Bounding an observable with 2-RDM conditions: 6 electrons in 6 orbitals of formaldonitrone with its C–H5 bond stretched to 1.40 Å

Formaldonitrone (CH₃NO, SMILES C=[NH+][O-]), with its C–H5 bond stretched from 1.07 to 1.40 Å. Bond lengths in Å: C–N 1.29; N–O 1.24; C–H4 1.08. We keep 6 electrons in 6 localized RHF/6-31G* orbitals, and freeze the other 18. Filled in the mean field: 1 = σ(C–H5), 2 = σ(C–H4), 3 = π(C–N). Empty: 4 = π*(C–N–O), 5 = σ*(C–H5), 6 = σ*(C–H4).

H = Σ h_pq E_pq + ½ Σ (pq|rs)(E_pq E_rs − δ_qr E_ps), where E_pq = a_p†a_q + b_p†b_q, and a and b annihilate up and down electrons. Our bounds are for this finite model, defined by these rounded integrals, with h_pq = h_qp, (pq|rs) = (qp|rs) = (rs|pq) and all others zero. Repulsion integrals under 10 were replaced by their mean field. All energies are in millihartree.
h11 = −2623, h22 = −2925, h33 = −2451, h44 = −2076, h55 = −2099, h66 = −1964, h12 = −119, h15 = −373, h16 = −11, h25 = −33, h26 = −312, h34 = −265, h56 = −27
(11|11) = 598, (11|22) = 373, (11|33) = 347, (11|44) = 351, (11|55) = 576, (11|66) = 371, (22|22) = 713, (22|33) = 374, (22|44) = 389, (22|55) = 387, (22|66) = 651, (33|33) = 514, (33|44) = 486, (33|55) = 351, (33|66) = 367, (44|44) = 495, (44|55) = 357, (44|66) = 378, (55|55) = 599, (55|66) = 384, (66|66) = 651
(12|12) = 14, (13|13) = 14, (14|14) = 19, (15|15) = 162, (16|16) = 18, (23|23) = 18, (24|24) = 26, (25|25) = 20, (26|26) = 155, (34|34) = 140, (35|35) = 10, (36|36) = 11, (45|45) = 15, (46|46) = 16, (56|56) = 19
(11|12) = 24, (11|15) = 12, (11|16) = −13, (11|25) = 30, (11|26) = 80, (11|34) = 78, (22|15) = 107, (22|16) = 33, (22|25) = −16, (22|26) = 16, (22|34) = 97, (33|15) = 86, (33|16) = −12, (33|26) = 73, (33|34) = −49, (33|56) = −25, (44|15) = 92, (44|26) = 79, (44|34) = −36, (44|56) = −18, (55|12) = 18, (55|16) = −13, (55|25) = 24, (55|26) = 89, (55|34) = 78, (66|15) = 108, (66|16) = 27, (66|25) = −15, (66|26) = −14, (66|34) = 88
(12|15) = 12, (12|25) = 15, (12|26) = 18, (12|34) = 11, (12|56) = 10, (13|14) = 16, (13|24) = 10, (13|35) = 11, (13|45) = 13, (14|23) = 10, (14|24) = 13, (14|35) = 12, (14|45) = 16, (15|26) = 41, (15|34) = 33, (15|56) = −12, (16|26) = −13, (16|56) = 15, (23|24) = 21, (23|36) = 12, (23|46) = 15, (24|36) = 14, (24|45) = 10, (24|46) = 18, (25|56) = 14, (26|34) = 31, (26|56) = −13, (35|45) = 12, (36|46) = 13

We want two-sided bounds on A = d6, the probability that σ*(C–H4) is doubly occupied, in the lowest singlet. Which conditions matter for it? The variational 2-RDM (two-electron reduced density matrix) lower bound, or bootstrap, is a semidefinite program. Its unknowns are the one- and two-body moments (expectation values), and it minimizes ⟨H⟩ under conditions that the true state meets. The moments that it finds, the minimizer, need not be those of any state. They can be taken real, and averaged over spin rotations and the changes of orbitals' signs that leave H unchanged. We start with the sum rules ⟨N⟩ = 6, ⟨E_pq N⟩ = 6⟨E_pq⟩ and ⟨S²⟩ = 0, and with ⟨O†O⟩ ≥ 0 for every O that removes two electrons (the P condition), adds two (Q) or moves one (G). To bound A, we minimize ⟨A⟩ or ⟨−A⟩ instead, with the ceiling ⟨H⟩ ≤ −9957.31, which is just above the energy of the trial state. At each step we try further conditions, going on to larger ones, up to a limit, if none gains much. We shortlist them by their results, and from that list keep the cheapest that narrows the range at least two thirds as much as the best. Tables also give the gain in the energy bound.

For orbital 1, say, α1 = a1†a1, β1 = b1†b1, α1′ = 1 − α1, n1 = E11, m1 = 2 − n1, S1 is its spin, and z1, s1 and d1 project on zero, single and double occupation. A configuration lists the number of electrons in each orbital. We compare with a trial state, here the lowest singlet eigenvector, at −9957.317. Its main configurations, with their weights rounded down, are 222000 94.0%, 220200 2.7%, 022020 1.8%, 202002 0.65%, 121110 0.23%, 211101 0.12%. Numbers are computed in floating point unless they are called proved. Proved bounds are rounded outwards. Unproved energies and gains can be off by 1 in their last digit, as we round them so that they add up. Working uses the printed numbers, an expectation value given without working uses the unrounded moments, and a 0 may be a small number rounded.

The trial state has ⟨A⟩ = 0.00726. Adding λA to H, made Hermitian, would change its energy by λ⟨A⟩ − ½χλ² to second order, with χ = 0.00801 per hartree. So actual states with a small extra energy g can shift ⟨A⟩ by about √(2χg). P, Q and G bound the energy by −9962.850, which is g = 5.540 below the ceiling, and that suggests a range of ±0.00942. Diagonalizing H + λA for all λ shows that actual singlet states within that g shift it by −0.00637 and +0.01247 at most.

Step 1. The range is 0.00148 to 0.02275, a width of 0.02127. We always look at the end that is further from the trial state's value. Here that is the upper end, the minimizer of ⟨−A⟩. We show a few of the moments, rounded, in units of 10⁻⁴. We mostly pick ones that differ a lot from the trial state's, or that A or a test below depends on.
moment | meaning | trial state | minimizer
d6 | σ*(C–H4) doubly occupied | 73 | 228
m2 | holes in σ(C–H4) | 175 | 449
n6 | electrons in σ*(C–H4) | 172 | 456
m1n6 | holes in σ(C–H5) times electrons in σ*(C–H4) | 29 | 201
m3n4 | holes in π(C–N) times electrons in π*(C–N–O) | 1187 | 1418
E62² | a pair from σ(C–H4) to σ*(C–H4) | −1661 | −2795
E32E64 | electrons from σ(C–H4) to π(C–N) and from π*(C–N–O) to σ*(C–H4) | −190 | −447
Against the trial state, the minimizer changes the terms of H that move no electrons by +31.80. Among the others, it saves most on moving a pair from σ(C–H4) to σ*(C–H4) (−17.57).
With K = n4 + n5 + n6 electrons excited, ⟨K(K − 1)⟩/⟨K⟩ would be 1 for double excitations alone. It is 1.07 in the trial state and 1.70 in the minimizer, whose excitations come in larger bunches.

To find the numbered tests, we scan thousands of simple inequalities at the minimizer, and pick a few that it breaks, favouring short ones with a large estimated gain.

Erdahl's T2 condition is ⟨O†O + OO†⟩ ≥ 0 for any sum O of products of a creator followed by two annihilators. The three-body terms cancel.
(1) This tests the amplitude for moving two electrons from σ(C–H4) and π*(C–N–O) to π(C–N) and σ*(C–H4) with the T2 operators u = b6†b4a6, v = a2†a3a6 and w = b2†b3a6, writing (u,v) for ⟨u†v + vu†⟩.
(u,u) = ⟨β4α6β6′ + β4′α6′β6⟩ = ⟨½ n6 − d6 − ⅔ S4·S6⟩ = ½(456) − 228 − ⅔(−1) ≈ 0.7
(v,v) = ⟨α2′α3α6 + α2α3′α6′⟩ = ⟨½ m3 − ¼ m2m3 + ¼ m2n6 − ¼ m3n6 − ⅓ S2·S3 − ⅓ S2·S6 + ⅓ S3·S6⟩ = ½(719) − ¼(192) + ¼(886) − ¼(216) − ⅓(−13) − ⅓(−2) + ⅓(3) = 485
(w,w) = ⟨β2′β3α6 + β2β3′α6′⟩ = ⟨½ m3 − ¼ m2m3 + ¼ m2n6 − ¼ m3n6 − ⅓ S2·S3 + ⅓ S2·S6 − ⅓ S3·S6⟩ = ½(719) − ¼(192) + ¼(886) − ¼(216) − ⅓(−13) + ⅓(−2) − ⅓(3) ≈ 482
(u,v) = ⟨a3†b6†b4a2⟩ = ⟨⅓ E32E64 + ⅙ E62E34⟩ = ⅓(−447) + ⅙(164) ≈ −122
(u,w) = ⟨b3†b6†b4b2⟩ = ⟨⅙ E32E64 − ⅙ E62E34⟩ = ⅙(−447) − ⅙(164) ≈ −102
(v,w) = ⟨a2†b3†b2a3⟩ = ⟨−⅔ S2·S3⟩ = −⅔(−13) ≈ 8.7
For O = 6u + v + w, (O,O) = 36(0.7) + 485 + 482 + 12(−122) + 12(−102) + 2(8.7) ≈ −1678, which is impossible. The trial state gives 331.

(2) This tests the amplitude for moving two electrons from σ(C–H4) and π*(C–N–O) to π(C–N) and σ*(C–H4) with the T2 operators u = E64a3 and v = E23a3.
(u,u) = ⟨n4 − ½ m3n4 + ½ m3n6 − ½ n4n6 − 2 S4·S6⟩ = 721 − ½(1418) + ½(216) − ½(237) − 2(−1) = 3.5
(v,v) = ⟨½ m2 + z3 − ½ m2m3⟩ = ½(449) + 346 − ½(192) = 474.5
(u,v) = ⟨½ E32E64⟩ = ½(−447) = −223.5
For O = 2u + v, (O,O) = 4(3.5) + 474.5 + 4(−223.5) = −405.5, which is impossible. The trial state gives 165.

(3) An odd number of electrons in σ(C–H5), σ*(C–H5) and σ*(C–H4) leaves a net spin. With Y = m1 − n5 − n6 + 1 and T = S1 + S5 + S6, Y + 2Tz is odd, so its square is at least 1, and averaging over rotations gives 3Y² + 4T² ≥ 3.
⟨Y²⟩ = ⟨1 + 3 m1 − n5 − n6 + 2 z1 + 2 d5 + 2 d6 − 2 m1n5 − 2 m1n6 + 2 n5n6⟩ = 10000 + 3(472) − 462 − 456 + 2(226) + 2(223) + 2(228) − 2(908) − 2(201) + 2(155) = 9944
⟨T²⟩ = ⟨¾ s1 + ¾ s5 + ¾ s6 + 2 S1·S5 + 2 S1·S6 + 2 S5·S6⟩ = ¾(21) + ¾(16) + ¾(1) + 2(−11) + 2(−2) + 2(1) = 4.5
⟨3Y² + 4T² − 3⟩ = 3(9944) + 4(4.5) − 30000 = −150, which is impossible. The trial state gives 159.

T1 is like T2, but for products of three annihilators. Braces limit O to some orbitals. Three sets in braces give the orbitals for each of O's three factors. We can ask that a few orbitals have a positive reduced density matrix, with only the electron numbers and spins that the other orbitals can complete. Its higher moments are new unknowns, shared with any other condition on those orbitals. The Brillouin conditions are ⟨[H, E_pq]⟩ = 0, which holds in any eigenstate. The stability condition is ⟨[O†, [H, O]]⟩ ≥ 0 for every combination O of the E_pq, which keeps N and S and so can't lower the energy.
A condition's cost is its number of Lagrange multipliers: one for an equation or inequality, and r(r + 1)/2 for each spin block with r rows, which makes 2034 for P, Q and G.
To search for good orbitals for a type of condition, we estimate the gains of many choices for the end that we look at, solve with up to three of the most promising, and list the best for that end. Other candidates may just take the orbitals of a numbered test. In all we solve with 14 conditions, and list 10.
condition | cost | energy gain | least ⟨A⟩ | greatest ⟨A⟩ | width
(3) alone | 1 | 0.007 | 0.00148 | 0.02272 | 0.02124
(2) alone | 1 | 0.106 | 0.00148 | 0.02178 | 0.02030
(1) with any coefficients | 6 | 0.155 | 0.00148 | 0.02052 | 0.01904
Brillouin conditions | 15 | 0.000 | 0.00148 | 0.02274 | 0.02126
T2 on {2,6}†{3}{3,4} | 24 | 0.236 | 0.00149 | 0.02115 | 0.01966
T1 on {1,2,6} | 37 | 0.342 | 0.00153 | 0.02190 | 0.02037
T2 on {2,6}†{6}{3,4} | 46 | 0.224 | 0.00148 | 0.02043 | 0.01895
T2 on {1,2,5,6}†{3}{3,4} | 88 | 0.822 | 0.00169 | 0.02041 | 0.01872
density matrix of {1,5,6} | 105 | 0.452 | 0.00159 | 0.02200 | 0.02041
stability condition | 666 | 0.000 | 0.00148 | 0.02275 | 0.02127
The Brillouin conditions close 0% of the energy gap, and under 1% of the range. We keep (1) with any coefficients.

Step 2. We look at the upper end, the minimizer of ⟨−A⟩.
moment | meaning | trial state | minimizer
d4 | π*(C–N–O) doubly occupied | 291 | 339
d6 | σ*(C–H4) doubly occupied | 73 | 205
n6 | electrons in σ*(C–H4) | 172 | 436
z2 | σ(C–H4) empty | 72 | 206
E62² | a pair from σ(C–H4) to σ*(C–H4) | −1661 | −2713
⟨K(K − 1)⟩/⟨K⟩ is 1.61, against 1.07 in the trial state.

(4) The spin of π*(C–N–O) can't pair fully with σ*(C–H5) and σ*(C–H4) at once. They have spin j ≤ 1, and its product with a spin ½ is at least −(j + 1)/2. So S4·(S5 + S6) ≥ −s4.
⟨s4 + S4·S5 + S4·S6⟩ = 21 + (−15) + (−17) = −11, which is impossible. The trial state gives 10.3.

(5) The spin of π*(C–N–O) can couple to σ(C–H4) only while that holds one electron, and S2·S4 is −¾ in a singlet and ¼ in a triplet. So S2·S4 ≤ ¼ s2.
⟨¼ s2 − S2·S4⟩ = ¼(15) − 11 = −7.25, which is impossible. The trial state gives 6.5.

T2′ extends T2 by letting each of its two squares add its own single annihilators, on any of the same orbitals, to O.
We solve with 14 conditions, and list 8.
condition | cost | energy gain | least ⟨A⟩ | greatest ⟨A⟩ | width
(4) alone | 1 | 0.047 | 0.00149 | 0.02042 | 0.01893
density matrix of {2,4} | 15 | 0.050 | 0.00148 | 0.02035 | 0.01887
Brillouin conditions | 15 | 0.001 | 0.00148 | 0.02049 | 0.01901
(5) for every choice of orbitals | 30 | 0.056 | 0.00148 | 0.02030 | 0.01882
(4) for every choice of orbitals | 60 | 0.092 | 0.00149 | 0.02037 | 0.01888
T2′ on {2,4} | 81 | 0.050 | 0.00148 | 0.02035 | 0.01887
T2 on {1,2,5,6}†{3,4}{3,4} | 146 | 1.222 | 0.00184 | 0.01876 | 0.01692
T1 on {4,6}{1,2,3}{1,2,3,4} | 423 | 1.883 | 0.00185 | 0.01751 | 0.01566
We keep T1 on {4,6}{1,2,3}{1,2,3,4}.

Step 3. We look at the upper end, the minimizer of ⟨−A⟩.
moment | meaning | trial state | minimizer
d6 | σ*(C–H4) doubly occupied | 73 | 175
n6 | electrons in σ*(C–H4) | 172 | 369
m3n5 | holes in π(C–N) times electrons in σ*(C–H5) | 51 | 169
E62² | a pair from σ(C–H4) to σ*(C–H4) | −1661 | −2473
E31E54 | electrons from σ(C–H5) to π(C–N) and from π*(C–N–O) to σ*(C–H5) | −301 | −440
⟨K(K − 1)⟩/⟨K⟩ is 1.57, against 1.07 in the trial state.

(6) This tests the amplitude for moving two electrons from σ(C–H5) and π*(C–N–O) to π(C–N) and σ*(C–H5) with the T1 operators u = a1b3a5, v = a1b1a4 and w = b3a5a6.
(u,u) = ⟨α1β3α5 + α1′β3′α5′⟩ = ⟨½ n5 + ¼ m1m3 − ¼ m1n5 − ¼ m3n5 − ⅓ S1·S3 + ⅓ S1·S5 − ⅓ S3·S5⟩ = 8
(v,v) = ⟨α1β1α4 + α1′β1′α4′⟩ = ⟨½ n4 + z1 − ½ m1n4⟩ = 459
(w,w) = ⟨β3α5α6 + β3′α5′α6′⟩ = ⟨½ m3 − ¼ m3n5 − ¼ m3n6 + ¼ n5n6 − ⅓ S3·S5 − ⅓ S3·S6 + ⅓ S5·S6⟩ = 287
(u,v) = ⟨a5†b3†b1a4⟩ = ⟨⅓ E31E54 + ⅙ E51E34⟩ = −108
(u,w) = ⟨−a6†a1β3′ + a6†a1α5⟩ = ⟨−⅓ E61m3 + ⅙ E61n5 + ⅙ E63E31 − ⅙ E51E65⟩ = 29
(v,w) = 0
For O = 9u + 2v − w, (O,O) = 81(8) + 4(459) + 287 + 36(−108) − 18(29) − 4(0) = −1639, which is impossible. The trial state gives 599.

(7) This tests the amplitude for moving two electrons from σ(C–H5) and π*(C–N–O) to π(C–N) and σ*(C–H5) with the T2 operators u = b1†a1a4, v = b3†a3a4 and w = b1†a3a5.
(u,u) = ⟨α1β1′α4 + α1′β1α4′⟩ = ⟨½ m1 − z1 + ⅔ S1·S4⟩ = ½(489) − 230 + ⅔(0) = 14.5
(v,v) = ⟨α3β3′α4 + α3′β3α4′⟩ = ⟨½ m3 − z3 + ⅔ S3·S4⟩ = ½(654) − 314 + ⅔(0) = 13
(w,w) = ⟨β1′α3α5 + β1α3′α5′⟩ = ⟨½ m3 − ¼ m1m3 + ¼ m1n5 − ¼ m3n5 + ⅓ S1·S3 + ⅓ S1·S5 + ⅓ S3·S5⟩ = ½(654) − ¼(184) + ¼(914) − ¼(169) + ⅓(−10) + ⅓(−11) + ⅓(3) ≈ 461
(u,v) = ⟨−a1†b3†b1a3⟩ = ⟨⅔ S1·S3⟩ = ⅔(−10) ≈ −6.7
(u,w) = ⟨a3†a5†a4a1⟩ = ⟨⅙ E31E54 − ⅙ E51E34⟩ = ⅙(−440) − ⅙(235) = −112.5
(v,w) = ⟨−a5†b3†b1a4⟩ = ⟨−⅓ E31E54 − ⅙ E51E34⟩ = −⅓(−440) − ⅙(235) = 107.5
For O = 2u − 2v + w, (O,O) = 4(14.5) + 4(13) + 461 − 8(−6.7) + 4(−112.5) − 4(107.5) ≈ −255, which is impossible. The trial state gives 117.

Doublet or quartet limits O to that spin.
We solve with 24 conditions, and list 10. From a long list like this one we also drop some at random, but never the best of all for that end.
condition | cost | energy gain | least ⟨A⟩ | greatest ⟨A⟩ | width
(6) alone | 1 | 0.661 | 0.00224 | 0.01646 | 0.01422
Brillouin conditions | 15 | 0.011 | 0.00186 | 0.01749 | 0.01563
T2 on {1,3}†{1,3}{4,5} | 172 | 0.777 | 0.00240 | 0.01651 | 0.01411
density matrices of {1,5,6} and {2,5,6} | 210 | 0.212 | 0.00197 | 0.01710 | 0.01513
quartet T2 on {1,3,4,5} | 300 | 1.168 | 0.00267 | 0.01568 | 0.01301
T2′ on {1,2,6} | 606 | 0.063 | 0.00189 | 0.01739 | 0.01550
doublet T2 on {1,2,5}†{3,4}{1,5,6} | 666 | 1.149 | 0.00262 | 0.01557 | 0.01295
T1 on {1,3,4,5,6} | 875 | 1.315 | 0.00272 | 0.01511 | 0.01239
doublet T2 on {1,3,5,6}†{1,3,4}{3,4,5} | 1596 | 1.200 | 0.00268 | 0.01549 | 0.01281
T2 on {1,3,4,5}†{1,3,4}{1,4,5} | 1896 | 1.220 | 0.00272 | 0.01557 | 0.01285
We keep quartet T2 on {1,3,4,5}.

Step 4. We look at the upper end, the minimizer of ⟨−A⟩. The unit is now 10⁻⁵.
moment | meaning | trial state | minimizer
d6 | σ*(C–H4) doubly occupied | 726 | 1568
n6 | electrons in σ*(C–H4) | 1720 | 3381
z2 | σ(C–H4) empty | 723 | 1523
m2n6 | holes in σ(C–H4) times electrons in σ*(C–H4) | 3093 | 6260
E62² | a pair from σ(C–H4) to σ*(C–H4) | −16610 | −23457
⟨K(K − 1)⟩/⟨K⟩ is 1.49, against 1.07 in the trial state.

(8) An odd number of electrons in σ(C–H5) leaves a net spin. With Y = m1 − 1 and T = S1 + 2 S2 + 2 S3, Y + 2Tz is odd, so 3Y² + 4T² ≥ 3.
⟨Y²⟩ = ⟨1 − m1 + 2 z1⟩ = 100000 − 4808 + 2(2181) = 99554
⟨T²⟩ = ⟨¾ s1 + 3 s2 + 3 s3 + 4 S1·S2 + 4 S1·S3 + 8 S2·S3⟩ = ¾(446) + 3(298) + 3(395) + 4(−35) + 4(−224) + 8(−146) = 209.5
⟨3Y² + 4T² − 3⟩ = 3(99554) + 4(209.5) − 300000 = −500, which is impossible. The trial state gives 1587.

(9) This tests the amplitude for moving two electrons from σ(C–H4) and π*(C–N–O) to π(C–N) and σ*(C–H4) with the T1 operators u = a2b3a6, v = a2b2a4 and w = a2b3a5.
(u,u) = ⟨α2β3α6 + α2′β3′α6′⟩ = ⟨½ n6 + ¼ m2m3 − ¼ m2n6 − ¼ m3n6 − ⅓ S2·S3 + ⅓ S2·S6 − ⅓ S3·S6⟩ = 124
(v,v) = ⟨α2β2α4 + α2′β2′α4′⟩ = ⟨½ n4 + z2 − ½ m2n4⟩ = 3956
(w,w) = ⟨α2β3α5 + α2′β3′α5′⟩ = ⟨½ n5 + ¼ m2m3 − ¼ m2n5 − ¼ m3n5 − ⅓ S2·S3 + ⅓ S2·S5 − ⅓ S3·S5⟩ = 2078
(u,v) = ⟨a6†b3†b2a4⟩ = ⟨⅓ E32E64 + ⅙ E62E34⟩ = −629
(u,w) = ⟨a6†a5 − a6†a5α2′ − a6†a5β3′⟩ = ⟨½ E65 − ⅙ E65m2 − ⅓ E65m3 − ⅙ E62E25 + ⅙ E63E35⟩ = 451
(v,w) = ⟨a5†b3†b2a4⟩ = ⟨⅓ E32E54 + ⅙ E52E34⟩ = 98
For O = 6u + v − w, (O,O) = 36(124) + 3956 + 2078 + 12(−629) − 12(451) − 2(98) = −2658, which is impossible. The trial state gives 2522.

We solve with 18 conditions, and list 10.
condition | cost | energy gain | least ⟨A⟩ | greatest ⟨A⟩ | width
(9) with any coefficients | 6 | 0.082 | 0.00270 | 0.01547 | 0.01277
Brillouin conditions | 15 | 0.018 | 0.00268 | 0.01558 | 0.01290
T2 on {5,6} | 39 | 0.000 | 0.00267 | 0.01566 | 0.01299
T1 on {2}{2,3}{4,5,6} | 51 | 0.103 | 0.00271 | 0.01541 | 0.01270
density matrix of {1,2,3} | 105 | 0.033 | 0.00268 | 0.01558 | 0.01290
T1 on {1,2,5}{3,5,6}{3,5,6} | 328 | 0.214 | 0.00277 | 0.01501 | 0.01224
density matrix of {1,2,5,6} | 860 | 0.939 | 0.00346 | 0.01319 | 0.00973
T1 on {1,2,4,5,6} | 875 | 0.545 | 0.00310 | 0.01411 | 0.01101
T2′ on {4,5,6}†{1,2,3}{4,5,6} | 2589 | 0.718 | 0.00314 | 0.01365 | 0.01051
all of T1 | 2695 | 1.465 | 0.00421 | 0.01182 | 0.00761
We keep all of T1.

Step 5. We look at the upper end, the minimizer of ⟨−A⟩. The unit is now 10⁻⁴.
moment | meaning | trial state | minimizer
d6 | σ*(C–H4) doubly occupied | 73 | 118
m2 | holes in σ(C–H4) | 175 | 263
n6 | electrons in σ*(C–H4) | 172 | 261
E21 | an electron from σ(C–H5) to σ(C–H4) | 35 | 62
E62² | a pair from σ(C–H4) to σ*(C–H4) | −1661 | −2087
⟨K(K − 1)⟩/⟨K⟩ is 1.25, against 1.07 in the trial state.

A triangle inequality says that the probabilities of an occupation pattern on three spin orbitals and of its opposite have a nonnegative sum.
We solve with 18 conditions, and list 10.
condition | cost | energy gain | least ⟨A⟩ | greatest ⟨A⟩ | width
Brillouin conditions | 15 | 0.001 | 0.00421 | 0.01181 | 0.00760
quartet T2 on {2,3,4,6} | 300 | 0.018 | 0.00421 | 0.01172 | 0.00751
all triangle inequalities | 440 | 0.000 | 0.00421 | 0.01182 | 0.00761
stability condition | 666 | 0.000 | 0.00421 | 0.01182 | 0.00761
T1 on {1,2,3,4,5} | 875 | 0.000 | 0.00421 | 0.01182 | 0.00761
T2′ on {1,2,3}†{5,6}{1,2,3} | 1252 | 0.130 | 0.00435 | 0.01135 | 0.00700
density matrices of {1,2,3,6} and {1,2,4,6} | 1720 | 0.222 | 0.00452 | 0.01107 | 0.00655
quartet T2 on {1,2,3,4,5,6}†{1,3,5,6}{2,3,5,6} | 1830 | 0.193 | 0.00448 | 0.01113 | 0.00665
T2′ on {1,2,3}†{1,2,3}{1,2,5,6} | 2863 | 0.178 | 0.00440 | 0.01113 | 0.00673
quartet T2 | 4095 | 0.298 | 0.00466 | 0.01076 | 0.00610
We keep the density matrices of {1,2,3,6} and {1,2,4,6}.

For comparison, we add whole conditions to P, Q and G in place of ours.
condition | cost | energy gap | width | width with the Brillouin conditions too
all of T1 | 2695 | 0.864 | 0.00762 | 0.00762
all of T2′ | 30201 | 0.073 | 0.00227 | 0.00227

For the conditions that we kept, the Lagrange multipliers write A and −A as constants plus terms with nonnegative expectation values (sum-of-squares certificates, too long to print). Rounding them and the trial state, checking in exact arithmetic and rounding the result outwards proves 0.00451 ≤ ⟨A⟩ ≤ 0.01108.